Beyond T2 with three-electron density matrices: fumaronitrile (C₄H₂N₂) with C1–C2 and C3–C4 at 2.8 Å, (8e, 8o)

The model geometry is planar C2h, with these bond lengths in Å: C1–N1, C4–N2 1.15; C1–C2, C3–C4 1.41; C2–C3 1.34; C2–H1, C3–H2 1.08. Angles: N1–C1–C2 180°, C3–C4–N2 180°, C1–C2–C3 122°, H1–C2–C3 122°. Dihedral: C1–C2–C3–C4 180°. From there C1–C2 and C3–C4 are set to 2.8 Å, the pieces moving rigidly. H is the Coulomb Hamiltonian of 8 electrons in the 8 natural orbitals of a ¹Ag CASSCF/6-31G solution, with 16 inner orbitals (7 ag, 1 bg, 1 au, 7 bu) kept full. This finite model is defined by its integrals in double precision, and its lower bounds say nothing about the continuum.

Orbitals (C2h labels; main atomic weights):
1 (ag): σ(C2–C3); C2/C3 2p 69%, C2/C3 2s 27%
2 (au): π(C2–C3); C2/C3 2p 100%
3 (bu): σ(C1–C2, C3–C4); C2/C3 2p 68%, C2/C3 2s 20%
4 (ag): σ(C1–C2, C3–C4); C1/C4 2p 49%, C1/C4 2s 40%
5 (bu): σ*(C1–C2, C3–C4); C1/C4 2p 44%, C1/C4 2s 38%
6 (ag): mixed; C2/C3 2p 78%, C2/C3 2s 14%
7 (bg): π*(C2–C3); C2/C3 2p 100%
8 (bu): σ*(C2–C3); C2/C3 2p 57%, C2/C3 2s 41%

The determinant Φ with occupations |22220000⟩ lies at −260.8045 hartree. E is H's lowest singlet eigenvalue, in millihartree (mEh) from there, and −E will be called the correlation energy. How much of the gap that the two-electron conditions leave do the four three-electron conditions close, and which of them matter?

Energy bounds are rounded outwards (lower ones down, upper ones up). The gaps and percentages that follow come from the printed numbers, except the last sentence's shares, which are rounded to add up to 100%.

⟨H⟩ is linear in the one- and two-electron density matrices (the moments), so its minimum under conditions that every state obeys is a lower bound, here certified in interval arithmetic. The minimizing moments are called the optimum. With annihilators a, occupations n = a†a and their total N, ⟨B†B⟩ ≥ 0 for any linear combination B of monomials aa (D), a†a† (Q) or a†a (G). For aaa (T1) or a†aa (T2), the three-electron terms cancel in ⟨B†B + BB†⟩ ≥ 0. The moments are spin-invariant, and obey the sum rules ⟨X(N − 8)⟩ = ⟨XS_z⟩ = 0 for X = 1 or a†a.

Full CI (480 ¹Ag functions) gives a state Ψ with the leading weights |22220000⟩ 0.500, |22202000⟩ 0.330, |22111100⟩ 0.042, |22020200⟩ 0.027, |22002200⟩ 0.016, |21120110⟩ 0.016. With such a weight, Φ may lie well above the Hartree–Fock determinant, which would make relative gaps look smaller. Ψ proves E ≤ −329.212 and is numerically exact, so a lower bound's gap to that is its own slack. With two-electron moments alone:
conditions | E ≥ | gap | gap over −E | seconds
DQG | −348.51 | 19.298 | 5.9% | 0.2
DQG+T1 | −336.62 | 7.408 | 2.3% | 0.3
DQG+T1+T2 | −330.994 | 1.782 | 0.54% | 1.9

T1 and T2 each ask only that a sum of two squares be positive. With three-electron moments as further unknowns, each square can be held positive alone: ⟨B†B⟩ ≥ 0 for B of type aaa (D3) and a†a†a† (Q3), which add up to T1, and a†aa (E3) and a†a†a (F3), which add up to T2. The sum rules, now also with X = a†a†aa, tie the 56 electron triples to the 28 pairs. The unknowns grow from 334 to 4,418, and the new conditions are matrices of these sizes, by spatial symmetry.
operators | ag | bg | au | bu
D3, Q3, spin 1/2 | 47 | 37 | 37 | 47
D3, Q3, spin 3/2 | 13 | 15 | 15 | 13
E3, F3, spin 1/2 | 144 | 112 | 112 | 144
E3, F3, spin 3/2 | 60 | 52 | 52 | 60

Each line below adds some of them to DQG+T1+T2. An eigenvalue is the least value of a condition's mean square over B with coefficients of norm 1, and the last column has those below −10⁻⁵ of the conditions left out, at the optimum found. That optimum is uncertified. Its three-electron moments do not enter ⟨H⟩ and need not be unique, so one violated inequality can sometimes be mended at no cost, even where the whole condition cannot.
added | E ≥ | gap over −E | share of the DQG+T1+T2 gap closed | seconds | eigenvalues
D3 and Q3 | −330.987 | 0.54% | 0.4% | 47 | E3 −0.013, F3 −0.013
E3 | −329.746 | 0.16% | 70% | 52 | D3 −0.00010, Q3 −0.0015, F3 −0.0025
F3 | −329.826 | 0.19% | 66% | 51 | D3 −0.00091, Q3 −0.00012, E3 −0.0017
E3 and F3 | −329.445 | 0.071% | 87% | 62 | D3 −0.00005, Q3 −0.00005
all four | −329.441 | 0.070% | 87% | 68 | –

With D3 and Q3, the optimum violates E3, for example on orbitals 2 [π(C2–C3)], 6 [mixed] and 7 [π*(C2–C3)]. Take B₁ = a†₇↓a₆↑a₂↑ and B₂ = a†₂↓a₇↑a₆↑.
rounded mean of | Ψ | optimum
B₁†B₁ = n₂↑n₆↑(1−n₇↓) = n₂↑n₆↑ − n₂↑n₆↑n₇↓ | 0.0702 | 0.0724
B₂†B₂ = (1−n₂↓)n₆↑n₇↑ | 0.0054 | 0.0028
B₁†B₂ = n₆↑a†₂↑a†₂↓a₇↓a₇↑ | −0.0189 | −0.0162
In the last column the cross term's size exceeds the Cauchy–Schwarz limit √(0.0724×0.0028) = 0.0142. For B = B₁ + 4B₂, ⟨B†B⟩ = 0.0724 + 16×0.0028 − 8×0.0162 = −0.0124, against 0.0054 in Ψ. T2 lets this pass, because the optimum's ⟨BB†⟩ is about 12, which makes up for it. Imposing this 2×2 block alone gains next to nothing.

With E3, the optimum violates F3, for example on orbitals 1 [σ(C2–C3)], 2 [π(C2–C3)], 4 [σ(C1–C2, C3–C4)] and 7 [π*(C2–C3)]. Take B₁ = a†₁↑a†₇↑a₇↓, B₂ = a†₁↑a†₂↑a₂↓ and B₃ = a†₁↑a†₄↑a₄↓.
rounded mean of | Ψ | optimum
B₁†B₁ = (1−n₁↑)(1−n₇↑)n₇↓ = n₇↓ − n₁↑n₇↓ − n₇↑n₇↓ + n₁↑n₇↑n₇↓ | 0.00281 | 0.00283
B₂†B₂ = (1−n₁↑)(1−n₂↑)n₂↓ | 0.00083 | 0.00070
B₃†B₃ = (1−n₁↑)(1−n₄↑)n₄↓ | 0.00028 | 0.00016
B₁†B₂ = (1−n₁↑)a†₂↑a†₇↓a₇↑a₂↓ | −0.00142 | −0.00143
B₁†B₃ = (1−n₁↑)a†₄↑a†₇↓a₇↑a₄↓ | −0.00002 | −0.00002
B₂†B₃ = (1−n₁↑)a†₂↓a†₄↑a₄↓a₂↑ | 0.00000 | 0.00022
For B = B₁ + 2B₂ − B₃, the last column gives ⟨B†B⟩ = 0.00283 + 4×0.00070 + 0.00016 − 4×0.00143 + 2×0.00002 − 4×0.00022 = −0.00077, against 0.00077 in Ψ. T2 lets this pass, because the optimum's ⟨BB†⟩ is about 0.095, which makes up for it. Imposing this 3×3 block alone gains next to nothing.

The optima can be compared with Ψ. In this selection, n with no arrow counts both spins, and S is an orbital's spin.
rounded mean of | Ψ | all four | DQG+T1+T2 | DQG
n₁ | 1.980 | 1.980 | 1.979 | 1.976
n₂ | 1.895 | 1.894 | 1.890 | 1.848
n₃ | 1.819 | 1.818 | 1.816 | 1.802
n₄ | 1.194 | 1.195 | 1.197 | 1.271
n₅ | 0.804 | 0.803 | 0.801 | 0.750
n₆ | 0.183 | 0.184 | 0.186 | 0.211
n₇ | 0.105 | 0.106 | 0.110 | 0.119
n₈ | 0.020 | 0.020 | 0.020 | 0.023
a†₅↑a†₅↓a₄↓a₄↑ | −0.461 | −0.461 | −0.458 | −0.448
a†₆↑a†₆↓a₃↓a₃↑ | −0.202 | −0.202 | −0.201 | −0.205
a†₇↑a†₇↓a₂↓a₂↑ | −0.169 | −0.170 | −0.172 | −0.174
S₃·S₅ | −0.028 | −0.028 | −0.029 | −0.023
S₄·S₆ | −0.027 | −0.027 | −0.028 | −0.024

So −329.441 ≤ E ≤ −329.212. The three-electron conditions divide the gap by about 1.782/0.229 = 7.8, for 36 times the run time. What is left is the sum of the certificate's squares in Ψ. In the one found, before rounding, F3 holds 50%, E3 holds 47% and the others 3%.